25 free fermions in a polyomino of 16 squares

· A B C ·
D E F G ·
H I J K L
M N O · P

A to P are unit squares. Spinless fermions fill the lowest 25 levels λₙ of the continuum −∇² in their union, which has hard walls. Bound each level and the total energy. How sharp is Yang's inequality?

Bounds are rounded outwards (lower ones down, upper ones up). Gaps and percentages come from the printed bounds.

With area 16, the Li–Yau bound on the sum is 2π×25²/16 ≥ 245.4. Cutting the region into rectangles, and freeing each side that isn't entirely wall, lowers every level. A rectangle's levels are π² times the sum of (half-waves/length)² along x and y:

piece | size | hard on | levels/π²
AB | 2×1 | left, top | (1/4)² + (1/2)² = 5/16; (3/4)² + (1/2)² = 13/16; (5/4)² + (1/2)² = 29/16; too high: (1/4)² + (3/2)² = 37/16
CG | 1×2 | right, top | (1/2)² + (1/4)² = 5/16; (1/2)² + (3/4)² = 13/16; (1/2)² + (5/4)² = 29/16; too high: (3/2)² + (1/4)² = 37/16
DEFHIJMNO | 3×3 | left, bottom | (1/6)² + (1/6)² = 1/18; (1/6)² + (1/2)² = 5/18; (1/2)² + (1/6)² = 5/18; (1/2)² + (1/2)² = 1/2; (1/6)² + (5/6)² = 13/18; (5/6)² + (1/6)² = 13/18; (1/2)² + (5/6)² = 17/18; (5/6)² + (1/2)² = 17/18; (1/6)² + (7/6)² = 25/18; (5/6)² + (5/6)² = 25/18; (7/6)² + (1/6)² = 25/18; (1/2)² + (7/6)² = 29/18; (7/6)² + (1/2)² = 29/18; (5/6)² + (7/6)² = 37/18; (7/6)² + (5/6)² = 37/18; too high: (1/6)² + (3/2)² = 41/18
K | 1×1 | bottom | 0 + (1/2)² = 1/4; 1 + (1/2)² = 5/4; too high: 0 + (3/2)² = 9/4
LP | 1×2 | right, bottom, top | (1/2)² + (1/2)² = 1/2; (1/2)² + 1 = 5/4; too high: (1/2)² + (3/2)² = 5/2

Hard partitions raise every level:

piece | size | levels/π²
AB | 2×1 | (1/2)² + 1 = 5/4; 1 + 1 = 2; too high: (3/2)² + 1 = 13/4
CGK | 1×3 | 1 + (1/3)² = 10/9; 1 + (2/3)² = 13/9; 1 + 1 = 2; 1 + (4/3)² = 25/9; too high: 1 + (5/3)² = 34/9
DEFHIJMNO | 3×3 | (1/3)² + (1/3)² = 2/9; (1/3)² + (2/3)² = 5/9; (2/3)² + (1/3)² = 5/9; (2/3)² + (2/3)² = 8/9; (1/3)² + 1 = 10/9; 1 + (1/3)² = 10/9; (2/3)² + 1 = 13/9; 1 + (2/3)² = 13/9; (1/3)² + (4/3)² = 17/9; (4/3)² + (1/3)² = 17/9; 1 + 1 = 2; (2/3)² + (4/3)² = 20/9; (4/3)² + (2/3)² = 20/9; 1 + (4/3)² = 25/9; (4/3)² + 1 = 25/9; (1/3)² + (5/3)² = 26/9; (5/3)² + (1/3)² = 26/9; too high: (2/3)² + (5/3)² = 29/9
LP | 1×2 | 1 + (1/2)² = 5/4; 1 + 1 = 2; too high: 1 + (3/2)² = 13/4

Crouzeix–Raviart levels μₙ on triangles of diameter at most h give 1/λₙ ≤ 1/μₙ + (0.1893h)² (Liu). This proves λ₂₇ ≥ 27, which lets the Lehmann–Goerisch method turn 26 piecewise polynomial Ritz functions into lower bounds. Level by level, there are four lower bounds and two upper ones:

n | ≥ cut | ≥ enclosing 5×4 box | ≥ Liu | ≥ Lehmann | ≤ Ritz | ≤ partitioned
1 | 0.54 | 1.01 | 1.48 | 1.4966 | 1.4967 | 2.20
2 | 2.46 | 2.19 | 3.08 | 3.0900 | 3.0901 | 5.49
3 | 2.74 | 2.86 | 4.33 | 4.3732 | 4.3733 | 5.49
4 | 2.74 | 4.04 | 5.57 | 5.6114 | 5.6115 | 8.78
5 | 3.08 | 4.16 | 6.17 | 6.2187 | 6.2188 | 10.97
6 | 3.08 | 5.94 | 7.94 | 8.0274 | 8.0275 | 10.97
7 | 4.93 | 6.02 | 8.41 | 8.5129 | 8.5130 | 10.97
8 | 4.93 | 6.93 | 9.60 | 9.7523 | 9.7525 | 12.34
9 | 7.12 | 7.13 | 10.23 | 10.3417 | 10.3418 | 12.34
10 | 7.12 | 8.78 | 11.12 | 11.2431 | 11.2432 | 14.26
11 | 8.01 | 9.10 | 11.84 | 11.9859 | 11.9860 | 14.26
12 | 8.01 | 10.26 | 13.13 | 13.2897 | 13.2898 | 14.26
13 | 9.32 | 10.48 | 13.71 | 13.9182 | 13.9184 | 18.65
14 | 9.32 | 11.44 | 15.54 | 15.7833 | 15.7834 | 18.65
15 | 12.33 | 11.86 | 15.65 | 15.8982 | 15.8985 | 19.74
16 | 12.33 | 12.33 | 16.50 | 16.7362 | 16.7367 | 19.74
17 | 13.70 | 13.42 | 17.59 | 17.8739 | 17.8742 | 19.74
18 | 13.70 | 14.82 | 18.54 | 18.8928 | 18.8936 | 19.74
19 | 13.70 | 15.42 | 19.35 | 19.7391 | 19.7393 | 21.94
20 | 15.90 | 15.81 | 19.99 | 20.3293 | 20.3304 | 21.94
21 | 15.90 | 16.18 | 21.05 | 21.4773 | 21.4785 | 27.42
22 | 17.88 | 16.67 | 22.09 | 22.5432 | 22.5458 | 27.42
23 | 17.88 | 17.00 | 22.50 | 22.9623 | 22.9662 | 27.42
24 | 20.28 | 18.97 | 23.58 | 24.0510 | 24.0611 | 28.52
25 | 20.28 | 19.73 | 25.20 | 25.8122 | 25.8257 | 28.52

Below, bracketing sums the cut and partitioned columns, and the finer Liu row and the last row sum theirs. The other rows are separate runs. Rows with a polynomial degree use Lehmann–Goerisch and Ritz, on meshes that are plain or graded towards the re-entrant corners. Liu's totals are compared with the last upper bound.

method | size | total ≥ | total ≤ | gap/upper | time
bracketing | 5 and 4 pieces | 247 | 422 | 41% | –
Liu, h = 0.50 | 364 edges | 278.7 | – | 20% | 70 ms
Liu, h = 0.13 | 6064 edges | 344.1 | – | 1.7% | 1.0 s
degree 2 | 109 functions | no bound, as Ritz value 26 is 30.21 | 385.7 | – | 9 ms
degree 3 | 259 functions | 328 | 353 | 7.1% | 40 ms
degree 3, graded | 667 functions | 335 | 352 | 4.8% | 80 ms
degree 5, graded | 3071 functions | 349.959 | 349.996 | 0.011% | 0.3 s

In the plane, Yang's second inequality limits each level to three times the mean of those before it. For n = 2 to 25, the Ritz values make that at most 4.50, 6.89, 8.97, 11.0, 12.5, 14.5, 16.0, 17.7, 19.2, 20.7, 22.0, 23.5, 24.9, 26.5, 28.0, 29.4, 30.8, 32.2, 33.6, 35.0, 36.4, 37.8, 39.2, 40.6. It comes closest at n = 2, where Lehmann's bound is 69% of the limit.